Anisotropic intensity-dependent Rabi model: which of two sectors lies lower

A doublet (σz = ±1, σ₊ = σ₋† = |↑⟩⟨↓|) couples to an untruncated oscillator a. In units of a's quantum,
H = a†a + 0.5σz + 0.3(a√(a†a)σ₊ + √(a†a)a†σ₋) + 0.6(√(a†a)a†σ₊ + a√(a†a)σ₋).
E₁ is the lowest energy among the states that H connects to |0,↓⟩ (no quanta), and E₂ the same for |0,↑⟩. Enclose E₂ − E₁.

Bounds, which may include a small safety margin, are rounded outwards (lower ones down, upper ones up), and pivots are rounded down. Gaps come from the printed numbers.

First sector. a√(a†a)σ₊ annihilates |0,↓⟩, and √(a†a)a†σ₊ and √(a†a)a†σ₋ alternately generate |0,↓⟩, |1,↑⟩, |2,↓⟩, |3,↑⟩, |4,↓⟩, …. In this chain d(n) = ⟨n|H|n⟩ and β(n) = ⟨n−1|H|n⟩², counting sites from 0.
|2j,↓⟩: d(2j) = 2j − 0.5, β(2j) = 0.09(2j)².
|2j+1,↑⟩: d(2j+1) = (2j+1) + 0.5 = 2j + 1.5, β(2j+1) = 0.36(2j+1)².
Thus d = −0.5, 1.5, 1.5, 3.5, 3.5, 5.5, 5.5, 7.5, … and β = 0, 0.36, 0.36, 3.24, 1.44, 9, 3.24, 17.64, ….

Second sector. a√(a†a)σ₋ annihilates |0,↑⟩, and √(a†a)a†σ₋ and √(a†a)a†σ₊ alternately generate |0,↑⟩, |1,↓⟩, |2,↑⟩, |3,↓⟩, |4,↑⟩, ….
|2j,↑⟩: d(2j) = 2j + 0.5, β(2j) = 0.36(2j)².
|2j+1,↓⟩: d(2j+1) = (2j+1) − 0.5 = 2j + 0.5, β(2j+1) = 0.09(2j+1)².
Thus d = 0.5, 0.5, 2.5, 2.5, 4.5, 4.5, 6.5, 6.5, … and β = 0, 0.09, 1.44, 0.81, 5.76, 2.25, 12.96, 4.41, ….

In the first sector, ψ = (50, −16, 7, −3) has Σψ² = 2814 and Σdψ² = −1250 + 384 + 73.5 + 31.5 = −761, and the links subtract 2(800√0.36 + 112√0.36 + 21√3.24) ≥ 1170, so ⟨H⟩ ≤ (−761 − 1170)/2814 ≤ −0.686. For any weight q > 0, a link can lower the energy by at most qψ(n)² + (β/q)ψ(n−1)², by a completed square. So H ≥ diag R, with R(n) = d(n) − q(n) − β(n+1)/q(n+1) and q(0) = 0. In the second sector, q(2j) = 0.75(2j) and q(2j+1) = 0.4(2j+1) give
R(2j) = 2j + 0.5 − 0.75(2j) − 0.225(2j+1) = 0.05j + 0.275,
R(2j+1) = 2j + 0.5 − 0.4(2j+1) − 0.48(2j+2) = 0.24j − 0.86.
Beyond site 6, R(n) ≥ R(7) = −0.14 ≥ x = −0.286, so there the pivots of H − x, eliminated inwards by p(n) = d(n) − x − β(n+1)/p(n+1), are at least q(n). From q(7) = 2.8, rounding down:
p(6): 6.786 − 4.41/2.8 → 5.211
p(5): 4.786 − 12.96/5.211 → 2.298
p(4): 4.786 − 2.25/2.298 → 3.806
p(3): 2.786 − 5.76/3.806 → 1.272
p(2): 2.786 − 0.81/1.272 → 2.149
p(1): 0.786 − 1.44/2.149 → 0.115
p(0): 0.786 − 0.09/0.115 → 0.003
All are positive, so E₂ ≥ −0.286 > −0.686 ≥ E₁.

Conversely, for E₂, ψ = (8, −20, 11, −7, 4, −2, 1) has Σψ² = 655 and Σdψ² = 32 + 200 + 302.5 + 122.5 + 72 + 18 + 6.5 = 753.5, and the links subtract 2(160√0.09 + 220√1.44 + 77√0.81 + 28√5.76 + 8√2.25 + 2√12.96) ≥ 935.4, so ⟨H⟩ ≤ (753.5 − 935.4)/655 ≤ −0.277. For E₁, q(2j) = 0.4(2j) and q(2j+1) = 0.75(2j+1) give
R(2j) = 2j − 0.5 − 0.4(2j) − 0.48(2j+1) = 0.24j − 0.98,
R(2j+1) = 2j + 1.5 − 0.75(2j+1) − 0.225(2j+2) = 0.05j + 0.3.
Beyond site 3, R(n) ≥ R(4) = −0.5 ≥ x = −0.692, and from q(4) = 1.6:
p(3): 4.192 − 1.44/1.6 → 3.292
p(2): 2.192 − 3.24/3.292 → 1.207
p(1): 2.192 − 0.36/1.207 → 1.893
p(0): 0.192 − 0.36/1.893 → 0.001
Hence 0.4 ≤ E₂ − E₁ ≤ −0.277 + 0.692 = 0.415.

With more digits, and the two gaps' sum relative to the splitting of about 0.406:
last site kept | E₁ | E₂ | both gaps/splitting | decided | time
1 | [−0.740, −0.666] | [−0.62, 0.21] | 2.2 | yes | 7 ms
3 | [−0.6904, −0.6863] | [−0.38, −0.21] | 0.43 | yes | 9 ms
6 | [−0.68862, −0.68840] | [−0.2851, −0.2784] | 0.017 | yes | 8 ms
9 | [−0.6885144, −0.6885085] | [−0.28309, −0.28236] | 0.0018 | yes | 8 ms
12 | [−0.68851192, −0.68851160] | [−0.282839, −0.282798] | 1.0e-4 | yes | 9 ms
So 0.405672 ≤ E₂ − E₁ ≤ 0.405714 from the last row, against 1 without the coupling. The last row's upper states have ⟨a†a⟩ ≈ 0.146 and ⟨σz⟩ ≈ −0.815, against ⟨a†a⟩ ≈ 1.47 and ⟨σz⟩ ≈ −0.382 (uncertified).

With the couplings scaled by λ:
λ | E₂ − E₁
0.25 | [0.911, 0.912]
0.5 | [0.789, 0.790]
0.75 | [0.628, 0.629]
1 | [0.405, 0.406]